Delsarte–Yudin bounds for 49 particles on the sphere S²³ with the image-screened repulsion 1/r − 1/√(r² + 2.25)

N = 49 classical particles lie on the unit sphere in ℝ²⁴, and r is the chord between two. The energy E sums 1/r − 1/√(r² + 2.25) over all 1176 pairs, and E₀ is its minimum.

Bounds are rounded outwards (lower ones down, upper ones up). Gaps come from the printed bounds, and shares of the gap are rounded so that they add up.

Write 1/r − 1/√(r² + 2.25) as f(t), with t = x·y = 1 − r²/2. The zonal polynomials of S²³ are P₁ = t, P₂ = (24t² − 1)/23, P₃ = (26t³ − 3t)/23, P₄ = (728t⁴ − 156t² + 3)/575, … By the addition theorem, each structure factor S_k = 1 + (2/49) Σ_pairs P_k(t) is a sum of squares. For h = Σ c_k P_k,
E = 1200.5 c₀ − 24.5 h(1) + Σ_pairs (f − h) + 24.5 Σ_(k≥1) c_k S_k,
so E₀ ≥ 1200.5 c₀ − 24.5 h(1) if h ≤ f and c₁, c₂, … ≥ 0.

Where should h touch f? The uniform moments are ⟨t^j⟩ = 0, 1/24, 0, 1/208, … If S₁ to S_m vanished, a particle's 48 partners would have Σ t^j = 49⟨t^j⟩ − 1 = −1, 25/24, −1, −159/208, … up to j = m. Rule m, the Gauss or Radau quadrature for these sums, puts w partners at each root t of a polynomial. As f's derivatives are nonnegative, its Hermite interpolant there is an h ≤ f. Each has c_k ≥ 0, and proves E₀ ≥ 24.5 Σ w f. The last column is the rule's own 1 + Σ w P_(m+1)(t), which no real configuration can make negative. All entries are calculated from the unrounded t and w.
m | polynomial | t (w) | f(t) | lower bound | S_(m+1)
1 | 48t + 1 | −0.021 (48) | 0.2171 | 255.36 | −1.1
2 | (t + 1)(1128t − 1) | −1 (1.04), 0.001 (46.96) | 0.1000, 0.2222 | 258.243 | −0.047
3 | 576t² + 552t − 1 | −0.960 (1.13), 0.002 (46.87) | 0.1025, 0.2225 | 258.302 | 2.2
At m = 4, the rule has a root outside (−1, 1). Rule 3 has S₅ = 0.11, S₆ = 1.8, S₇ = 0.21, S₈ = 1.7, S₉ = 0.32, and nothing negative up to k = 16, so by duality those degrees add nothing.

For an explicit h of degree 3, round the nodes to −0.95, −0.95, 0, 0 (doubled where h is tangent). Calculated unrounded and shown to 6 decimals, f's divided differences are
order 0: 0.103131, 0.103131, 0.222036, 0.222036
order 1: 0.064271, 0.125163, 0.239419
order 2: 0.064097, 0.12027
order 3: 0.059129
h = 0.103131 + 0.064271(t + 0.95) + 0.064097(t + 0.95)² + 0.059129(t + 0.95)²t
= 0.222036 + 0.239419t + 0.176442t² + 0.059129t³
= 0.229387 + 0.246242 P₁ + 0.169091 P₂ + 0.052307 P₃.
Here f − h = (t + 0.95)²t² f⁽⁴⁾(ξ)/24 ≥ 0, h(1) = 0.69703 and E₀ ≥ 258.30.

The best of 1000 numerical descents has, numerically, 2 kinds of site (44 + 5). Its pairs lie at t = −1 (×22), −0.809 (×5), 0 (×1144), 0.309 (×5), where f = 0.1000, 0.1129, 0.2220, 0.3259 (at the unrounded t). Its verified energy gives 258.302 ≤ E₀ ≤ 258.403. Random positions average 273.39, so the correlation energy (the amount that the upper bound saves) is 14.99. Relative to the correlation energy, the gap is 20% at degree 1, 1.1% at 2 and 0.67% at 3.

Of the remaining gap of 0.101, Σ (f − h) supplies 59.7% (all shares are uncertified, and from unrounded values). Here the trial's pairs are assigned to the relaxed optimum's nearest shell in t:
r | partners, relaxed | partners, trial | share of gap
1.413 | 46.9 | 46.9 | 56.4%
1.980 | 1.13 | 1.1 | 3.3%
The S_k supply 40.3%. Forbidding P_k at degree 3 adds the last column to the relative gap. A 0 means zero within the solvers' tolerance.
k | c_k | relaxed S_k | trial S_k | share of gap | loss
1 | 0.246 | 0 | 0 | 0% | 527%
2 | 0.169 | 0 | 0.0098 | 40.3% | 20%
3 | 0.0520 | 0 | 0 | 0% | 0.39%

No slack term can exceed the gap, so a ground state has every r ≥ 0.89 (by interval bounds on the last f − h; the trial's least is 1.176) and S₁ ≤ 0.101/(24.5c₁) ≤ 0.017, or |Σx| ≤ 0.92.